Temple and Schur bounds for Mn₅ as a 5-site fragment of the triangular lattice

All 5 sites are Mn³⁺ (s = 2). H = Σ J Sᵢ·Sⱼ over 5 bonds (model values, cm⁻¹):
J = 10 on 4–5
J = 9 on 1–4
J = 8 on 3–4
J = −5 on 1–3
J = −4 on 2–5
Bound E(S), the lowest energy of total spin S, and find the ground state's spin.

Bounds are rounded outwards (lower ones down, upper ones up), and the squared elements w and the terms of Schur's sum are rounded up. Errors and differences come from the printed numbers.

With S(…) summing spins, H is H₀ = −5 S₁·S₃ + 9 S(1,3,5)·S₄ plus V = −4 S₂·S₅ − S₃·S₄ + S₄·S₅. If S(1,3), S(1,3,5) and S(1,3,4,5) have spins a, b and c, H₀ has Kambe's levels ε = −2.5 a(a+1) − 4.5 b(b+1) + 4.5 c(c+1) + 3. Piece by piece,
  −4 S₂·S₅ ≥ −4×2×2 = −16
  −S₃·S₄ ≥ −2×2 = −4
  S₄·S₅ ≥ −2×(2 + 1) = −6
So V ≥ −16 − 4 − 6 = −26.

By Weyl, a sector's nth level is at least its nth ε − 26; ρ is this bound for n = 2. Its first Kambe state has ⟨H⟩ = η ≥ E, where each bond of V adds J × projection factors × the dot product of the groups it joins. V's squared elements w to other states follow from 6j symbols, and only nonzero ones are listed. Temple gives E ≥ η − Σw/(ρ − η) if η < ρ. The Schur complement gives E ≥ L if L < ρ and Σ w/(ε − 26 − L) ≤ η − L.

S = 6, 35 multiplets: (a, b, c) = (4, 6, 4) at ε = −146, (4, 6, 5) at −101, (4, 5, 4) at −92, (3, 5, 4) at −72, …
  η = −146 − 4×(7/15)×8 − 1×(1/3)×(−14) + 1×(1/3)×(−14) = −2414/15, between −160.9334 and −160.9333, and ρ = −127.
  To (4, 6, 5) at −101: w = 4²×196/275 < 11.41
  To (4, 5, 4) at −92: w = (−4×4 + 5×1 + 10×1)²×52/2475 < 0.02102
  To (3, 5, 4) at −72: w < 1.576
  To (4, 5, 5) at −47: w = 4²×56/9075 < 0.09874
  Temple: E ≥ −160.9334 − 13.10576/33.9333 ≥ −161.320.
  Schur: L = −161.293 works, as 11.41/34.293 + 0.02102/43.293 + 1.576/63.293 + 0.09874/88.293 ≤ 0.3328 + 0.0005 + 0.025 + 0.0012 = 0.3595 ≤ 0.3596.

S = 5, 51 multiplets: (a, b, c) = (4, 6, 4) at ε = −146, (4, 5, 3) at −128, (3, 5, 3) at −108, (4, 6, 5) at −101, …
  η = −146 − 4×(7/15)×2 − 1×(1/3)×(−14) + 1×(1/3)×(−14) = −2246/15, between −149.7334 and −149.7333, and ρ = −154.
  To (4, 5, 3) at −128: w = 4²×364/99 < 58.83
  To (4, 6, 5) at −101: w = 4²×728/825 < 14.12
  To (4, 5, 4) at −92: w = (−4 + 5×1 + 10×1)²×52/2475 < 2.543
  To (3, 5, 4) at −72: w < 1.576
  To (4, 5, 5) at −47: w = 4²×208/27225 < 0.1223
  Temple fails, as η ≥ ρ.
  Schur: L = −160.021 works, as 58.83/6.021 + 14.12/33.021 + 2.543/42.021 + 1.576/62.021 + 0.1223/87.021 ≤ 9.7709 + 0.4277 + 0.0606 + 0.0255 + 0.0015 = 10.2862 ≤ 10.2876.

S = 4, 64 multiplets: (a, b, c) = (4, 6, 4) at ε = −146, (4, 5, 3) at −128, (4, 4, 2) at −110, (3, 5, 3) at −108, …
  η = −146 − 4×(7/15)×(−3) − 1×(1/3)×(−14) + 1×(1/3)×(−14) = −140.4, and ρ = −154.
  To (4, 5, 3) at −128: w = 4²×13/3 < 69.34
  To (4, 6, 5) at −101: w = 4²×196/275 < 11.41
  To (4, 5, 4) at −92: w = (−3×4 − 10×1 − 20×1)²×13/2475 < 9.266
  To (3, 5, 4) at −72: w < 1.576
  To (4, 5, 5) at −47: w = 4²×56/9075 < 0.09874
  Temple fails, as η ≥ ρ.
  Schur: L = −158.069 works, as 69.34/4.069 + 11.41/31.069 + 9.266/40.069 + 1.576/60.069 + 0.09874/85.069 ≤ 17.0411 + 0.3673 + 0.2313 + 0.0263 + 0.0012 = 17.6672 ≤ 17.669.

S = 3, 70 multiplets: (a, b, c) = (4, 6, 4) at ε = −146, (4, 5, 3) at −128, (4, 4, 2) at −110, (3, 5, 3) at −108, …
  η = −146 − 4×(7/15)×(−7) − 1×(1/3)×(−14) + 1×(1/3)×(−14) = −1994/15, between −132.9334 and −132.9333, and ρ = −154.
  To (4, 5, 3) at −128: w = 4²×325/99 < 52.53
  To (4, 6, 5) at −101: w = 4²×28/75 < 5.974
  To (4, 5, 4) at −92: w = (−7×4 − 10×1 − 20×1)²×13/2475 < 17.67
  To (3, 5, 4) at −72: w < 1.576
  To (4, 5, 5) at −47: w = 4²×8/2475 < 0.05172
  Temple fails, as η ≥ ρ.
  Schur: L = −156.316 works, as 52.53/2.316 + 5.974/29.316 + 17.67/38.316 + 1.576/58.316 + 0.05172/83.316 ≤ 22.6814 + 0.2038 + 0.4612 + 0.0271 + 0.0007 = 23.3742 ≤ 23.3826.

Diagonalization certifies −161.161666 ≤ E(6) ≤ −161.161665. Errors from that upper end, relative to η − E ≈ −160.9333 + 161.161665 = 0.228365, with Schur and Ritz keeping the lowest Kambe states exactly:
  Weyl: ≥ −172 (4746%)
  Temple: ≥ −161.320 (69%)
  1 state: ≥ −161.293 (58%), ≤ −160.9333 (100%)
  2 states: ≥ −161.1662 (2.0%), ≤ −161.137 (11%)
  3 states: ≥ −161.1656 (1.7%), ≤ −161.139 (9.9%)
  7 states: ≥ −161.161716 (0.022%), ≤ −161.16140 (0.12%)
Second-order perturbation theory, −160.9333 − 11.41/45 − 0.02102/54 − 1.576/74 − 0.09874/99 ≈ −161.210, is too low by 21% of η − E.

For other spins Weyl gives E(2) ≥ −172 from (4, 6, 4), E(1) ≥ −154 from (4, 5, 3), E(0) ≥ −136 from (4, 4, 2), and no less for the rest. Schur improves that to E(2) ≥ −154.938. So S = 6 is lowest, by between −160.021 + 161.161665 = 1.140665 and −149.7333 + 161.161666 = 11.428366 cm⁻¹.